Magnetization curves of an Ising model on the star lattice, with J₁, J₂ and J₄

The infinite star lattice has sites (0,−5), (−5,0), (5,0), (3,1), (1,3), (0,5), repeated with periods (4,4) and (−4,8), with metric R² = x² + xy + y². Each site has a spin σ = ±1, and H = Σ J σᵢσⱼ, counting each pair once, with couplings labelled by symmetry class.

class | R² | example | pairs per site
1 | 3 | (5,0) to (3,1) | 1
2 | 4 | (3,1) to (1,3) | 1/2
4 | 25 | (5,0) to (0,5) | 1

Bound the least energy per site E₀ at each magnetization M from 0 to 1, for (J₁, J₂, J₄) = (10, 7, 3), (8, −1, 2), (6, 3, −1), (10, 1, −2) and (3, 1, −1).

With spatial averages M = ⟨σ⟩ and C = ⟨σᵢσⱼ⟩, the energy per site is E = J₁C₁ + (1/2)J₂C₂ + J₄C₄. An inequality that holds in every state of a small cluster can be averaged over all the cluster's symmetry images. That makes it a linear constraint on these moments in any configuration, periodic or not. Below, a, b, c, … are the values on a cluster's sites, in order, and brackets give the classes of their pairs. Coexisting domains of two structures attain the chord between their points (M, E). Kanamori's method proves a chord to be E₀ by writing E minus the chord as a sum of nonnegative terms.

For (10, 7, 3), E = 10C₁ + (7/2)C₂ + 3C₄. A search of periodic cells suggests these structures, with moments (M, C₁, C₂, C₄):
I: σ = −1 only at (3,−4), (−1,−3), (4,−1), (7,0), (−4,1), (1,3), (−3,4), (0,5), (5,7), with periods (12,0), (0,12) (18-site cell); (0, −1/3, −1, −1); E = −59/6
II: σ = −1 only where 5x + y ≡ 4, 8, 11, 19 mod 24 (12-site cell); (1/3, −1/3, −1/3, −1/3); E = −11/2
III: σ = +1 everywhere; (1, 1, 1, 1); E = 33/2

On the pair a (5,0), b (0,5) [in class 4], L₁ = ⟨(1−a)(1−b)⟩ = 1 − 2M + C₄ ≥ 0.
On (3,1), (1,3) [in class 2], L₂ = ⟨(1−a)(1−b)⟩ = 1 − 2M + C₂ ≥ 0.
On the equilateral triangle a (4,−1), b (5,0), c (3,1) [all pairs in class 1], ⟨(a+b+c)²⟩ = 3 + 6C₁ ≥ 1, as the sum is odd, so L₃ = 1 + 3C₁ ≥ 0.
Chord I–II is exact, as E − (13M − 59/6) = 3L₁ + (7/2)L₂ + (10/3)L₃ ≥ 0.
On (5,0), (3,1) [in class 1], L₄ = ⟨(1−a)(1−b)⟩ = 1 − 2M + C₁ ≥ 0.
Chord II–III is exact, as E − (33M − 33/2) = 3L₁ + (7/2)L₂ + 10L₄ ≥ 0.

So in a field, with energy E − hM, M = 0 for 0 < h < 13, M = 1/3 for 13 < h < 33 and M = 1 for h > 33. A linear program at fixed M also bounds E₀, starting from the range that the one-site moment leaves each term alone (Fréchet's inequalities). The table gives its bound at the M of I and II as larger clusters are admitted, and the worst gap there, relative to the 59/6 by which I beats a random arrangement with the same M, which has E = 0.

M | 0 | 1/3 | gap
each term alone (Fréchet) | −33/2 | −11/2 | 68%
plus L on ≤ 3 sites | −59/6 | −11/2 | 0

For (8, −1, 2), E = 8C₁ − (1/2)C₂ + 2C₄. The candidates are:
IV: σ = −1 only where x − y ≡ 1, 2, 3 mod 8 (12-site cell); (0, −1/3, 1/3, −1); E = −29/6
V: σ = −1 only where x + y ≡ 0 mod 2 (6-site cell); (1/3, −1/3, 1, −1/3); E = −23/6
III: M = 1, E = 19/2

On a (1,3), b (3,1), c (5,0), d (0,5) [bc, da in class 1; ab in 2; cd in 4], one of a = b, b ≠ c, c ≠ d, d ≠ a must fail. Their failure rates obey (1 − C₂)/2 + 2(1 + C₁)/2 + (1 + C₄)/2 ≥ 1, or L₅ = 2 + 2C₁ − C₂ + C₄ ≥ 0.
Chord IV–V is exact, as E − (3M − 29/6) = (3/2)L₁ + (7/3)L₃ + (1/2)L₅ ≥ 0.
Chord V–III is exact, as E − (20M − 21/2) = 2L₁ + 8L₄ + (1/2)(1 − C₂) ≥ 0.
So M = 0 for 0 < h < 3, M = 1/3 for 3 < h < 20 and M = 1 for h > 20.

For (6, 3, −1), E = 6C₁ + (3/2)C₂ − C₄. The candidates are:
VI: σ = −1 only where x − y ≡ 1, 2 mod 6 (6-site cell); (0, −1/3, −1, 1/3); E = −23/6
VII: σ = −1 only where 8x + y ≡ 1, 4, 5, 8, 19, 31, 32, 35 mod 36 (18-site cell); (1/9, −1/3, −7/9, 5/9); E = −67/18
VIII: σ = −1 only where y ≡ 3 mod 4 (6-site cell); (1/3, −1/3, −1/3, 1/3); E = −17/6
IX: σ = −1 only at (−1,−3), (4,−3), (7,0), (−4,3), (1,3), (1,8), with periods (8,8), (−8,16) (24-site cell); (1/2, 0, 0, 1); E = −1
III: M = 1, E = 13/2

On a (5,0), b (0,5), c (1,3), d (3,1) [bc, da in 1; cd in 2; ab in 4], one of a = b, b ≠ c, c ≠ d, d ≠ a must fail. Their failure rates obey (1 − C₄)/2 + 2(1 + C₁)/2 + (1 + C₂)/2 ≥ 1, or L₆ = 2 + 2C₁ + C₂ − C₄ ≥ 0.
Chord VI–VII is exact, as E − (M − 23/6) = (1/2)L₂ + (4/3)L₃ + L₆ ≥ 0.
On a (4,−1), b (5,0), c (3,1), d (1,3), e (0,5), add these lines, whose means follow the arrows:
  −(a + b + c + d) → −4M
  2de + ab + ac + bc → 5C₁
  cd → C₂
  −2be → −2C₄
  ad − bd → 0, in a further class 3, with R² = 13
Over 2⁵ states the least sum is −4, so L₇ = 4 − 4M + 5C₁ + C₂ − 2C₄ ≥ 0.
Chord VII–VIII is exact, as E − (4M − 25/6) = L₂ + (7/6)L₃ + (1/2)L₇ ≥ 0.
Chord VIII–IX is exact, as E − (11M − 13/2) = L₂ + (7/2)L₄ + (1/2)L₇ ≥ 0.
Chord IX–III is exact, as E − (15M − 17/2) = (3/2)L₂ + 6L₄ + (1 − C₄) ≥ 0.
So M = 0 for 0 < h < 1, M = 1/9 for 1 < h < 4, M = 1/3 for 4 < h < 11, M = 1/2 for 11 < h < 15 and M = 1 for h > 15. At M = 0 the linear program's bound, with Fréchet's inequalities always kept, drops from −23/6 to −13/2 without L₃ and −25/6 without L₆. No other single L matters there.

For (10, 1, −2), E = 10C₁ + (1/2)C₂ − 2C₄. The candidates are:
X: σ = −1 only where x + y ≡ 0, 3, 5 mod 8 (12-site cell); (0, −1/3, −1/3, 1); E = −11/2
XI: σ = −1 only where x ≡ 0, 5, 7 mod 12 (18-site cell); (1/3, −1/3, 1, 1); E = −29/6
IX: M = 1/2, E = −2
III: M = 1, E = 17/2

Chord X–XI is exact, as E − (2M − 11/2) = (5/2)L₃ + (1/2)L₇ + (1 − C₄) ≥ 0.
Chord XI–IX is exact, as E − (17M − 21/2) = (15/2)L₄ + (1/2)L₇ + (1 − C₄) ≥ 0.
Chord IX–III is exact, as E − (21M − 25/2) = (1/2)L₂ + 10L₄ + 2(1 − C₄) ≥ 0.
So M = 0 for 0 < h < 2, M = 1/3 for 2 < h < 17, M = 1/2 for 17 < h < 21 and M = 1 for h > 21. At M = 1/3 the linear program's bound drops from −29/6 to −11/2 without L₇. No other single L matters there.

For (3, 1, −1), E = 3C₁ + (1/2)C₂ − C₄. The candidates are:
X: M = 0, E = −13/6
VIII: M = 1/3, E = −3/2
IX: M = 1/2, E = −1
III: M = 1, E = 5/2

Chord X–VIII is exact, as E − (2M − 13/6) = (1/6)L₃ + (1/2)L₇ ≥ 0.
Chord VIII–IX is exact, as E − (3M − 5/2) = (1/2)L₄ + (1/2)L₇ ≥ 0.
Chord IX–III is exact, as E − (7M − 9/2) = (1/2)L₂ + 3L₄ + (1 − C₄) ≥ 0.
So M = 0 for 0 < h < 2, M = 1/3 for 2 < h < 3, M = 1/2 for 3 < h < 7 and M = 1 for h > 7. At M = 0 the linear program's bound drops from −13/6 to −5/2 without L₃. No other single L matters there.

The searches whose results were kept took 0.03 s, with candidate clusters and inequalities already listed.